Building Bazley's bound for ¹Σ⁺, ³Σ⁺ and ³Π in LiHe₂H⁶⁺ (line with spacings R, 2R/3 and R, R = 1.25 bohr)

Two electrons move in the continuum around fixed nuclei: He(1), He(2), Li and H lie on a line in that order, with spacings R, 2R/3 and R, where R = 1.25. In atomic units Ĥ = h₁ + h₂ + 1/r₁₂, with h = −∇²/2 − 2/r_He(1) − 2/r_He(2) − 3/r_Li − 1/r_H. Energies omit the nuclear repulsion, 6/0.8333 + 3/1.25 + 4/1.25 + 2/2.0833 + 6/2.0833 + 2/3.3333 ≈ 17.240. The point group is C∞v, of whose rotations about the z axis only multiples of 45° are used to sort the states. In each of the sectors ¹Σ⁺ (totally symmetric), ³Σ⁺ and ³Π (transforming like x), the levels are E₀ ≤ E₁ ≤ …, with each multiplet counted once. Which configurations carry the lower bound on E₀?

Bounds are rounded outwards (lower ones down, upper ones up). Gaps and percentages come from the printed numbers.

The states of h below −2.25 are counted by the eigenvalues above 1 of its Birman–Schwinger kernel. Expanding that in 1540 Sturmians, with a bound on the rest, shows that eigenvalue number 16 is at most 0.958, so there are only 15: 7×σ + 3×π + δ. Gaussian orbitals |i⟩ approximate those, and 4×σ + 2×π more, marked °, allow for correlation. Bounds on their residuals prove h ≥ Σ eᵢ|i⟩⟨i| − 2.25(1 − P), where P projects on all 23. These are the main ones used below, with their radius about the centre of charge, their mean inverse distance from each kind of centre (which shows where they sit) and their e:

orbital | √⟨r²⟩ | ⟨1/r_He(1)⟩ | ⟨1/r_He(2)⟩ | ⟨1/r_Li⟩ | ⟨1/r_H⟩ | e
1σ | 0.698 | 0.54 | 1.58 | 2.78 | 0.71 | −8.899
2σ | 1.00 | 1.05 | 1.79 | 1.33 | 0.54 | −6.296
3σ | 1.52 | 1.78 | 1.11 | 0.78 | 0.50 | −4.848
1π | 1.23 | 0.56 | 0.99 | 1.01 | 0.55 | −4.299
4σ | 1.8 | 0.53 | 0.67 | 1.08 | 1.13 | −3.869
2π | 1.8 | 0.67 | 0.70 | 0.68 | 0.51 | −3.096
3π | 2.4 | 0.42 | 0.58 | 0.57 | 0.47 | −2.417
7σ | 2.3 | 0.67 | 0.65 | 0.62 | 0.47 | −2.348
8σ° | 1.7 | 0.66 | 0.83 | 2.42 | 0.75 | −1.786
4π° | 1.6 | 0.53 | 0.89 | 1.38 | 0.58 | −1.530
5π° | 1.7 | 0.58 | 1.23 | 0.88 | 0.49 | −1.313
10σ° | 1.8 | 1.15 | 1.51 | 1.04 | 0.59 | −0.960

Without repulsion a configuration has its bare energy, the sum of its e. A state with an electron outside P is only known to lie above −8.899 − 2.25 = −11.149, a ceiling on every bound from these orbitals. Bazley's projection restores part of the repulsion: by Cauchy–Schwarz, 1/r₁₂ is at least the operator that is (Q r₁₂ Q)⁻¹ on a set Q of configurations and 0 elsewhere, so that replacement lowers every level. A bound is set either by an eigenvalue of the matrix inside Q or by something left outside. Q starts from the lowest configuration. Each later step adds the lowest one outside if that holds the bound down, and otherwise the one that gains most at that step. The first few give a certificate: with their bare energies D on a diagonal and a rounded matrix M ≥ Q r₁₂ Q, completing squares in D + M⁻¹ − x leaves as many negative ones as there are eigenvalues below x. That is done with the exact M⁻¹ and shown rounded, without terms under 0.0005, and rounding M and x can leave it a little below the table's row for the same configurations. The conclusions use each table's last row, and not these short certificates.

¹Σ⁺ has 11·12/2 (σ⊗σ) + 5·6/2 (π⊗π) + 1·2/2 (δ⊗δ) = 82 configurations. From above, 256 correlated Gaussians give −16.1421, which leaves 1.6559 to recover from bare (1σ)².

added to Q | its bare energy | bound set by | E₀ ≥ | recovered
(1σ)² | −8.899 − 8.899 = −17.798 | Q's matrix | −16.467 | 80.4%
1σ 4σ | −8.899 − 3.869 = −12.768 | Q's matrix | −16.435 | 82.3%
1σ 8σ° | −8.899 − 1.786 = −10.685 | Q's matrix | −16.404 | 84.2%
1σ 2σ | −8.899 − 6.296 = −15.195 | Q's matrix | −16.377 | 85.8%
(2σ)² | −6.296 − 6.296 = −12.592 | Q's matrix | −16.359 | 86.9%
(1π)² | −4.299 − 4.299 = −8.598 | Q's matrix | −16.353 | 87.3%
2σ 3σ | −6.296 − 4.848 = −11.144 | Q's matrix | −16.348 | 87.6%
all 82 |  | Q's matrix | −16.261 | 92.8%

For the first three, with x = −16.406:

rows of M | rows of M⁻¹, to four decimals | diagonal of D + M⁻¹ − x
0.752  −0.182  −0.111 | 1.4075  0.2143  0.1754 | 0.0155
−0.182  1.563  −0.449 | 0.2143  0.7354  0.2460 | 4.3734
−0.111  −0.449  1.439 | 0.1754  0.2460  0.7852 | 6.5062

The quadratic form is about 6.506(v₃ + 0.027v₁ + 0.038v₂)² + 4.364(v₂ + 0.048v₁)² + 0.0009v₁². Outside Q nothing is below 1σ 2σ at −15.195, so E₀ ≥ −16.406, against the table's −16.404.

³Σ⁺ has 11·10/2 (σ⊗σ) + 5·4/2 (π⊗π) = 65 configurations. From above, 256 correlated Gaussians give −14.3472, which leaves 0.8478 to recover from bare 1σ 2σ.

added to Q | its bare energy | bound set by | E₀ ≥ | recovered
1σ 2σ | −8.899 − 6.296 = −15.195 | Q's matrix | −14.440 | 89.1%
1σ 3σ | −8.899 − 4.848 = −13.747 | Q's matrix | −14.422 | 91.2%
2σ 3σ | −6.296 − 4.848 = −11.144 | Q's matrix | −14.408 | 92.8%
2σ 4σ | −6.296 − 3.869 = −10.165 | Q's matrix | −14.404 | 93.3%
1σ 4σ | −8.899 − 3.869 = −12.768 | Q's matrix | −14.400 | 93.8%
2σ 10σ° | −6.296 − 0.960 = −7.256 | Q's matrix | −14.397 | 94.1%
2σ 7σ | −6.296 − 2.348 = −8.644 | Q's matrix | −14.391 | 94.8%
all 65 |  | Q's matrix | −14.365 | 97.9%

For the first three, with x = −14.409:

rows of M | rows of M⁻¹, to four decimals | diagonal of D + M⁻¹ − x
1.325  −0.318  −0.241 | 0.8039  0.1341  0.0934 | 0.0179
−0.318  1.753  0.220 | 0.1341  0.6019  −0.0569 | 1.2639
−0.241  0.220  1.758 | 0.0934  −0.0569  0.5888 | 3.8538

The quadratic form is about 3.854(v₃ + 0.024v₁ − 0.015v₂)² + 1.263(v₂ + 0.107v₁)² + 0.0011v₁². Outside Q nothing is below 1σ 4σ at −12.768, so E₀ ≥ −14.409, against the table's −14.408.

³Π has 11·5 (σ⊗π) + 5·1 (π⊗δ) = 60 configurations. From above, 256 correlated Gaussians give −12.3534, which leaves 0.8446 to recover from bare 1σ 1π.

added to Q | its bare energy | bound set by | E₀ ≥ | recovered
1σ 1π | −8.899 − 4.299 = −13.198 | Q's matrix | −12.448 | 88.8%
1σ 3π | −8.899 − 2.417 = −11.316 | Q's matrix | −12.431 | 90.8%
1σ 5π° | −8.899 − 1.313 = −10.212 | Q's matrix | −12.422 | 91.9%
1σ 4π° | −8.899 − 1.530 = −10.429 | Q's matrix | −12.416 | 92.6%
1π 4σ | −4.299 − 3.869 = −8.168 | Q's matrix | −12.411 | 93.2%
2σ 2π | −6.296 − 3.096 = −9.392 | Q's matrix | −12.406 | 93.8%
1σ 2π | −8.899 − 3.096 = −11.995 | Q's matrix | −12.403 | 94.1%
all 60 |  | Q's matrix | −12.374 | 97.6%

For the first three, with x = −12.423:

rows of M | rows of M⁻¹, to four decimals | diagonal of D + M⁻¹ − x
1.332  −0.306  −0.123 | 0.7877  0.1229  0.0948 | 0.0127
−0.306  2.305  −0.445 | 0.1229  0.4776  0.1424 | 1.5846
−0.123  −0.445  1.599 | 0.0948  0.1424  0.6723 | 2.8833

The quadratic form is about 2.883(v₃ + 0.033v₁ + 0.049v₂)² + 1.578(v₂ + 0.075v₁)² + 0.0008v₁². Outside Q nothing is below 1σ 2π at −11.995, so E₀ ≥ −12.423, against the table's −12.422.

Taking out of the full Q every configuration with an orbital of one symmetry lowers the bounds by:

orbitals | ¹Σ⁺ | ³Σ⁺ | ³Π
σ | 1.537 (to bare (1σ)²) | 0.830 (to bare 1σ 2σ) | 0.824 (to bare 1σ 1π)
π | 0.036 | 0.005 | 0.824 (to bare 1σ 1π)
δ | under 0.001 | unused | 0.004

The full bounds took 14 s. In the vector that attains each (uncertified), the slack comes from the projected repulsion and from replacing h by e. Those two parts reach from the unrounded bound up to that vector's own true energy, and so need not add up to the gap to the Gaussians' upper bound. That gap is also given relative to the ionization energy (the ion's ground energy, from a separate trial function, less this level's upper bound: −8.898 + 16.142 = 7.244 for ¹Σ⁺, −8.898 + 14.347 = 5.449 for ³Σ⁺, −8.898 + 12.353 = 3.455 for ³Π).

sector | leading weights | true − projected repulsion | ⟨h₁ + h₂⟩ − bare | gap
¹Σ⁺ | (1σ)² 0.982, 1σ 2σ 0.0091, 1σ 4σ 0.0034 | 1.5936 − 1.4637 = 0.1299 | 0.0058 | 0.1189 (1.6%)
³Σ⁺ | 1σ 2σ 0.979, 1σ 3σ 0.017, 2σ 3σ 0.0010 | 0.8076 − 0.7934 = 0.0142 | 0.0040 | 0.0178 (0.33%)
³Π | 1σ 1π 0.983, 1σ 3π 0.0075, 1σ 2π 0.0056 | 0.8088 − 0.7904 = 0.0184 | 0.0064 | 0.0206 (0.60%)